Twelve spin-½ fermions on Haldane's sphere at 2l = 9 with Gaussian repulsion, total spin 0

N = 12 spin-½ fermions share the 10 orbitals of one Landau level on a sphere, a finite shell with l = 9/2. That is one flux quantum above the value 2l = (3/4) N − 1 of the singlet ν = 4/3 state. With n_m the number of pairs of angular momentum 2l − m (spin triplets for odd m, singlets otherwise), and Haldane's pseudopotentials V_m as coefficients,
H = 0.722 n₀ + 0.532 n₁ + 0.4 n₂ + 0.309 n₃ + 0.245 n₄ + 0.201 n₅ + 0.17 n₆ + 0.15 n₇ + 0.138 n₈ + 0.132 n₉.
These are the rounded values for exp(−r²/8) in the n = 0 Landau level, with r the chord in magnetic lengths ℓ and radius √(9/2). There is no neutralizing background. Bound the lowest energy E with total spin S = 0.

Bounds are rounded outwards (lower ones down, upper ones up), and the certificate's constant down. Gaps come from the printed numbers.

The 10 numbers n_m ≥ 0 sum to 66, of which S(S + 1)/2 + 3N(N − 2)/8 = 45 are triplets. Spread evenly over the pair states they give 24.922, the mean energy of all 13,860 states with S = S_z = 0. The best S = 0 vector in 2,592 occupation states (0.3 s) gives E ≤ 23.720. Gaps to the upper bound are given as shares of the 1.202 gained below that mean.

Minimizing ⟨H⟩ over mean n_m, under conditions that every state obeys, bounds E from below. The rank-k density multipole has the square G_k = 12 + 2 Σ R_k(m) n_m ≥ 0, where the 6j symbol in R_k(m) = 10(−1)^m{9/2 9/2 9−m; 9/2 9/2 k} makes it a polynomial in x = (9 − m)(10 − m)/49.5 − 1: R₁ = x, R₂ = (99 x² + 2 x − 33)/64. The spin density gives G′_k = 36 + 2 (Σ_triplet − 3 Σ_singlet) R_k n_m ≥ 0. The eight holes form h_m = n_m − (1/5) w_m ≥ 0 pairs in a channel of w_m states, so n₀ ≥ 19/5, n₁ ≥ 51/5, n₂ ≥ 3 and so on.
With G₁ alone, the minimum 21.732 has n₂ = 225/13, n₃ = 45 and n₄ = 48/13, where R₁ ≈ 0.131, −0.152, −0.394 and G₁ = 0.
With G₁ and G₂ alone, the minimum 23.501 has n₁ = 746/45, n₂ = 21, n₃ ≈ 14.30 and n₉ = 890/63, where R₂ ≈ −0.182, −0.485, −0.485, 1.000 and G₁ = G₂ = 0.
With G₁, …, G₃ alone, the minimum 23.660 has n₁ ≈ 26.87, n₂ ≈ 8.53, n₄ = 163/65, n₅ ≈ 18.13 and n₆ ≈ 9.96, where R₃ ≈ −0.490, −0.261, 0.451, 0.404, 0.092 and G₁ = G₂ = G₃ = 0.
With G₁, …, G₄ alone, the minimum 23.667 has n₀ ≈ 2.76, n₁ ≈ 20.55, n₂ ≈ 2.93, n₃ ≈ 20.78, n₆ ≈ 15.32 and n₇ ≈ 3.67, where R₄ ≈ 0.126, −0.434, 0.258, 0.382, −0.404, 0.015 and G₁ = G₂ = G₃ = G₄ = 0.
Each row gives the bound, and the multipole that its minimum violates most (relative to its constant term), both from unrounded n_m.
conditions | E ≥ | gap | worst multipole | time
G_k, k ≤ 1 | 21.732 | 165% | G₂ = −51 | <1 ms
G_k, k ≤ 2 | 23.501 | 18% | G₃ = −38 | <1 ms
G_k, k ≤ 3 | 23.660 | 5.0% | G₄ = −30 | <1 ms
G_k, k ≤ 4 | 23.667 | 4.4% | G₆ = −17 | 1 ms
G_k, k ≤ 5 | 23.667 | 4.4% | G₆ = −17 | 1 ms
G_k, k ≤ 6 | 23.667 | 4.4% | G′₅ = −20 | 1 ms
all G_k, G′_k | 23.668 | 4.3% | all ≥ 0 | 4 ms
+ holes | 23.670 | 4.2% | all ≥ 0 | 5 ms
Onsager's choice, subtracting the potential's own multipole expansion, gives 23.635 (gap 7.1%).

A rounded certificate for the full linear program subtracts
0.16882 G₁ + 0.04013 G₂ + 0.00439 G₃ + 0.00006 G′₅ + 0.00239 h₀ + 0.00014 h₆ + 0.00096 h₈ + 0.00082 h₉ + 0.00043 (triplets − 45)
from H, leaving the constant −2.53255 and pair energies ≥ 0.39701. So E ≥ 66·0.39701 − 2.53255 ≥ 23.670. The best trial state's excess of 0.050 over that sits, by unrounded values, in G₂ (68%) and G₃ (27%), with the other 5% in smaller terms.

For cubic O, O†O + OO† has no three-body part, so it constrains the n_m too. Its positivity for O = a†a†a† (T1: 22 blocks up to 3×3, 40 ms) gives 23.673 (gap 3.9%). Adding O = a†a†a (T2: 27 blocks up to 10×10, 80 ms) gives 23.697 (gap 1.9%). In all, 23.697 ≤ E ≤ 23.720, with the lower bound from the run with T2, whose own certificate isn't printed.

The mean n_m at each optimum, and the structure factor from all the unrounded n_m (uncertified):
m | x | spread evenly | linear program | + T1, T2 | best trial
0 | 0.82 | 7.25 | 3.80 | 3.80 | 3.99
1 | 0.45 | 17.00 | 15.67 | 17.85 | 17.53
2 | 0.13 | 5.73 | 12.46 | 6.83 | 7.64
3 | −0.15 | 13.00 | 10.68 | 13.55 | 12.13
4 | −0.39 | 4.20 | 2.74 | 5.28 | 5.49
5 | −0.60 | 9.00 | 10.35 | 8.00 | 8.90
6 | −0.76 | 2.67 | 1.40 | 3.48 | 2.88
7 | −0.88 | 5.00 | 7.70 | 4.59 | 5.33
8 | −0.96 | 1.15 | 0.60 | 1.61 | 1.00
9 | −1.00 | 1.00 | 0.60 | 1.00 | 1.11
G_k/12 for k = 1, …, 9, linear program: 0, 0, 0, 0.54, 1.29, 0.78, 0.88, 0.18, 0.14.
+ T1, T2: 0.00, 0.03, 0.21, 0.49, 0.43, 0.46, 0.54, 0.64, 0.65.
Best trial: 0.00, 0.07, 0.25, 0.40, 0.54, 0.63, 0.65, 0.60, 0.44.

The same conditions, spin by spin:
S | E ≥ | E ≤
0 | 23.697 | 23.720
1 | 23.697 | 23.740
2 | 23.697 | 23.744
3 | 23.699 | 23.795
4 | 23.713 | 23.838
No spin is excluded for the ground state. A Zeeman term −B S_z forces S = 4 when B > 0.139.